Bounds on the magnetization curve of the spin-1 Heisenberg antiferromagnet on a bond-depleted simple cubic lattice, J = (1, 1/4, 3/4)

Spins 1 sit on an infinite simple cubic lattice with 1/3 of its bonds removed. Its 3D cell has four sites (A, B1, B2, C), and B1(−1,1,0) is B1 shifted by (−1,1,0) cells. Each cell's eight bonds form three symmetry classes:
class 1, J₁ = 1: A–B1(−1,1,0), A–B2(1,0,0) (making three-site paths)
class 2, J₂ = 1/4: B1–C, B2–C(1,0,−1) (making three-site paths)
class 3, J₃ = 3/4: A–B1, A–B1(0,1,0), A–B2, A–B2(0,1,0) (making one-dimensional strands)
H = Σ J Sᵢ·Sⱼ − h Σ Sᶻᵢ counts each bond once, with ħ = 1. Bound the ground-state energy per site e at every h ≥ 0, and the field h* at which all spins become polarized.

Decimal bounds and ranges are rounded outwards (lower ends down, upper ends up). Gaps come from the rounded bounds.

Let c₁, c₂, c₃ be the mean of ⟨S·S⟩ over each class, and m that of ⟨Sᶻ⟩, which by site letter is m = (1/4)m(A) + (1/2)m(B) + (1/4)m(C). Then e = (1/2)c₁ + (1/8)c₂ + (3/4)c₃ − hm. A piece with total spin T has Tᶻ ≤ T, so any rising line under its levels, plotted against T, is an operator inequality in Tᶻ. Averaged over the piece's symmetry copies, it holds for these means in any state. S₁, S₂, … are a piece's spins as listed, and a sum of spins shares its letter with its quantum number.

The bond A–B1(−1,1,0) has levels −2, −1, 1 at T = 0, 1, 2, so c₁ ≥ max[−2, m(A) + m(B) − 2, 2m(A) + 2m(B) − 3].
The bond B1–C likewise gives c₂ ≥ max[−2, m(B) + m(C) − 2, 2m(B) + 2m(C) − 3].
The bond A–B1 likewise gives c₃ ≥ max[−2, m(A) + m(B) − 2, 2m(A) + 2m(B) − 3].
(a) On the four-arm star {A, B1, B2, B2(1,0,0), B1(−1,1,0)}, K = S₂+S₃+S₄+S₅ and T = S₁+K give S₁·K = (1/2)T(T+1) − (1/2)K(K+1) − 1. Its lowest level for each T is −2, −3, −4, −5, −1, 4 at T = 0, 1, 2, 3, 4, 5, and Tᶻ averages to m(A) + 4m(B). So
  2c₁ + 2c₃ ≥ max[−5, 4m(A) + 16m(B) − 17, 5m(A) + 20m(B) − 21].
(b) On the square {A, A(0,1,0), B1(0,1,0), B2(0,1,0)} (opposite corners first), K = S₁+S₂, L = S₃+S₄ and T = K+L give K·L = (1/2)T(T+1) − (1/2)L(L+1) − (1/2)K(K+1). Its lowest level for each T is −6, −5, −3, 0, 4 at T = 0, 1, 2, 3, 4, and Tᶻ averages to 2m(A) + 2m(B). So
  4c₃ ≥ max[−6, 2m(A) + 2m(B) − 6, 4m(A) + 4m(B) − 7, 6m(A) + 6m(B) − 9, 8m(A) + 8m(B) − 12].
(c) On the two-arm star {A, B2(1,0,0), B1(−1,1,0)}, K = S₂+S₃ and T = S₁+K give S₁·K = (1/2)T(T+1) − (1/2)K(K+1) − 1. Its lowest level for each T is −2, −3, −1, 2 at T = 0, 1, 2, 3, and Tᶻ averages to m(A) + 2m(B). So
  2c₁ ≥ max[−3, 2m(A) + 4m(B) − 5, 3m(A) + 6m(B) − 7].
(d) On the six-arm star {A, B1, B2, B1(0,1,0), B2(1,0,0), B2(0,1,0), B1(−1,1,0)}, K = S₂+…+S₇ and T = S₁+K give S₁·K = (1/2)T(T+1) − (1/2)K(K+1) − 1. Its lowest level for each T is −2, −3, −4, −5, −6, −7, −1, 6 at T = 0, 1, 2, 3, 4, 5, 6, 7, and Tᶻ averages to m(A) + 6m(B). So
  2c₁ + 4c₃ ≥ max[−7, 6m(A) + 36m(B) − 37, 7m(A) + 42m(B) − 43].

Minimizing e under these, with c₁ ≤ 1, c₂ ≤ 1, c₃ ≤ 1, |m(A)| ≤ 1, |m(B)| ≤ 1 and |m(C)| ≤ 1, gives a broken line:
h | optimal c₁, c₂, c₃ | optimal m(A), m(B), m(C) | e ≥
0 to 1/2 | −3/2, −2, −1 | 1, −1/2, 1/2 | −7/4 − (1/8)h
1/2 to 1 | −4/3, −1, −13/12 | 2/3, 0, 1 | −77/48 − (5/12)h
1 to 2 | −4/3, 0, −13/12 | 1/6, 1/2, 1 | −71/48 − (13/24)h
2 to 5 | −11/10, 7/10, −6/5 | −3/10, 17/20, 1 | −109/80 − (3/5)h
5 to 68/11 | −13/20, 7/10, −3/4 | 3/20, 17/20, 1 | −4/5 − (57/80)h
68/11 to 151/22 | −1/2, 8/11, −6/11 | 3/11, 19/22, 1 | −25/44 − (3/4)h
151/22 to 94/13 | −1/5, 4/5, −3/10 | 2/5, 9/10, 1 | −9/40 − (4/5)h
94/13 to 58/7 | 1/8, 5/6, 0 | 7/12, 11/12, 1 | 1/6 − (41/48)h
above 58/7 | 1, 1, 1 | 1, 1, 1 | 11/8 − h
As e is concave in h, and its slope is at least −1, only the corners need proof, each by a positive combination of the inequalities. For example:
  h = 0: e = (1/8)c₂ + (1/4)(c₁ + c₃) + (1/4)(c₁ + 2c₃) ≥ −1/4 − 5/8 − 7/8 = −7/4
  h = 5: e = (−m(C)) + (1/8)(c₂ − 2m(B) − 2m(C)) + (1/10)(c₁ + c₃ − 2m(A) − 8m(B)) + (13/20)(c₃ − m(A) − m(B)) + (2/5)(c₁ − m(A) − 2m(B)) ≥ −1 − 3/8 − 17/20 − 91/80 − 1 = −349/80
  h = 58/7: e = (51/28)(−m(C)) + (1/8)(c₂ − 2m(B) − 2m(C)) + (4/7)(c₃ − 2m(A) − 2m(B)) + (5/56)(2c₁ + 2c₃ − 5m(A) − 20m(B)) + (9/56)(2c₁ − 3m(A) − 6m(B)) ≥ −51/28 − 3/8 − 12/7 − 15/8 − 9/8 = −387/56

Trial states give upper bounds. In the cone state the spins have azimuth 0° at A, 180° at B1, 180° at B2, 0° at C in every cell, and one polar angle θ. So e ≤ −(11/8) sin²θ + (11/8) cos²θ − h cos θ, which is least at cos θ = (2/11)h, up to 1.
State 1 has A and C down and the rest up: c₁ = −1, c₂ = −1, c₃ = −1 and m = 0, so e ≤ −11/8.
State 2 has A down and the rest up: c₁ = −1, c₂ = 1, c₃ = −1 and m = 1/2, so e ≤ −9/8 − (1/2)h.
State 3 has all spins up: c₁ = 1, c₂ = 1, c₃ = 1 and m = 1, so e ≤ 11/8 − h.

The pieces are added one at a time below. Gaps are relative to 1.375, the size of the trial energy at h = 0. The last column is what the inequalities allow once e is at most the trial energy, before that is rounded.
h | e ≥ from bonds | with (a) | with (b) | with (c) | with (d) | e ≤ | gap | m over its saturated value
0 | −2.750 | −2.000 | −1.875 | −1.875 | −1.750 | −1.375 (state 1) | 27% | ≤ 0.60
2 | −3.375 | −2.750 | −2.667 | −2.625 | −2.563 | −2.125 (state 2) | 32% | 0.20 to 0.74
4 | −4.375 | −4.000 | −3.875 | −3.775 | −3.763 | −3.125 (state 2) | 46% | 0.37 to 0.89
6 | −5.625 | −5.313 | −5.178 | −5.075 | −5.075 | −4.625 (state 3) | 33% | 0.52 to 1.00
8 | −7.125 | −6.719 | −6.700 | −6.667 | −6.667 | −6.625 (state 3) | 3.1% | 0.80 to 1.00

Above h = 58/7 the lower bound equals the polarized state's energy, so h* ≤ 58/7. The cone is lower than that state up to h = 11/2. Small tilts εu, with u = 2, −1, −1, 0 on A, B1, B2, C, do better. As Σ(uᵢ − uⱼ)² is 18, 2 and 36 by class, they change a cell's energy by ε²/2 times hΣSᵢuᵢ² − ΣJSᵢSⱼ(uᵢ − uⱼ)² = 6h − 91/2, which is negative for h < 91/12. So 7.583 ≤ h* ≤ 8.286.